An organic radical with 4 nuclei, in a field

An electron spin 1/2 has H = 6 Sᶻ + Σ A S·I (model values, MHz) with 1 × ³¹P (I = 1/2, A = 20) and 3 × ²H (I = 1, A = 1). Bound the lowest energy E at M = Sᶻ + Σ Iᶻ = −2, 0 and 2.

Bounds are rounded outwards (lower ones down, upper ones up), and the pieces' minima and the coefficients in Hψ/ψ are rounded down. Gains and percentages come from the printed bounds.

A star of bonds has no sign problem, so by Perron–Frobenius each group's total spin K is maximal in the lowest state, K = (1/2, 3). Give each a piece A S·K + βSᶻ − μm, with m = Sᶻ + Kᶻ. These sum to H − μM if Σβ = 6 + μ, and then E ≥ μM + the sum of their minima. Their lower Breit–Rabi levels are −A/4 − μm − ½√(A²(K+½)² + 2Aβm + β²), or AK/2 ± β/2 − μm in the stretched states m = ±(K+½). With μ = 0, β = (6, 0) gives E ≥ −15.441 − 2.000 = −17.441 at every M.

Barta's bound is E ≥ min Hψ/ψ for any ψ > 0, with the off-diagonal elements made negative. View a group as 2K qubits with n up, and take ψ = Π zⁿ. To the diagonal energy, flip-flops add −Σ|A|z(2K − n)/2 with the electron up, and −Σ|A|n/(2z) with it down.

M = −2. The basis state Sᶻ = −1/2, Kᶻ = (1/2, −2) gives E ≤ −(6 + 20×1/2 − 1×2)/2 = −7. With μ = −0.4 the minima are:
  A = 20, β = 3, at m = 0: −5 − ½√(20² + 3²) ≥ −15.112
  A = 1, β = 2.6, at m = −3/2: −0.25 − 0.6 − ½√(3.5² − 7.8 + 2.6²) ≥ −2.525
So E ≥ −15.112 − 2.525 + 0.8 = −16.837. With z = (1.2, 0.53), Hψ/ψ is at least:
  electron up, Σn = 1: −17.09 + 22n₁ + 0.765n₂, least at (0, 1): −16.325
  electron down, Σn = 2: 3.5 − 18.334n₁ − 1.444n₂, least at (1, 1): −16.278
So E ≥ −16.325 by Barta. Diagonalizing 4 states certifies [−15.2958, −15.2957], with ⟨Kᶻ⟩ ≈ (0.10, −2.00).

M = 0. The basis state Sᶻ = −1/2, Kᶻ = (1/2, 0) gives E ≤ −(6 + 20×1/2)/2 = −8. With μ = −0.14 the minima are:
  A = 20, β = 4.86, at m = 0: −5 − ½√(20² + 4.86²) ≥ −15.292
  A = 1, β = 1, at m = −1/2: −0.25 − 0.07 − ½√(3.5² − 1 + 1²) ≥ −2.070
So E ≥ −15.292 − 2.070 = −17.362. With z = (1.29, 1.29), Hψ/ψ is at least:
  electron up, Σn = 3: −20.27 + 22.9n₁ + 1.145n₂, least at (0, 3): −16.835
  electron down, Σn = 4: 3.5 − 17.752n₁ − 0.888n₂, least at (1, 3): −16.916
So E ≥ −16.916 by Barta. Diagonalizing 4 states certifies [−15.5866, −15.5865], with ⟨Kᶻ⟩ ≈ (0.14, 0.0001).

M = 2. The basis state Sᶻ = −1/2, Kᶻ = (1/2, 2) gives E ≤ −(6 + 20×1/2 + 1×2)/2 = −9. With μ = 0 the minima are:
  A = 20, β = 6, at m = 0: −5 − ½√(20² + 6²) ≥ −15.441
  A = 1, β = 0, at m = −5/2: −0.25 − ½√(3.5² + 0²) ≥ −2.000
So E ≥ −15.441 − 2.000 = −17.441. With z = (1.42, 3.18), Hψ/ψ is at least:
  electron up, Σn = 5: −27.24 + 24.2n₁ + 2.09n₂, least at (0, 5): −16.79
  electron down, Σn = 6: 3.5 − 17.043n₁ − 0.658n₂, least at (1, 5): −16.833
So E ≥ −16.833 by Barta. Diagonalizing 4 states certifies [−15.8695, −15.8694], with ⟨Kᶻ⟩ ≈ (0.19, 2.00).

Each bound's distance from the upper end of E's enclosure, relative to that end's gain below the basis state. The last two bounds optimize a log ψ that is quadratic in the n's:
M | gain | pieces | Barta | quadratic, lower | quadratic, upper
−2 | 8.2957 | 19% | 12% | −15.2958 (<0.01%) | −15.2957 (<0.01%)
0 | 7.5865 | 23% | 18% | −15.5866 (<0.01%) | −15.5865 (<0.01%)
2 | 6.8694 | 23% | 14% | −15.8695 (<0.01%) | −15.8694 (<0.01%)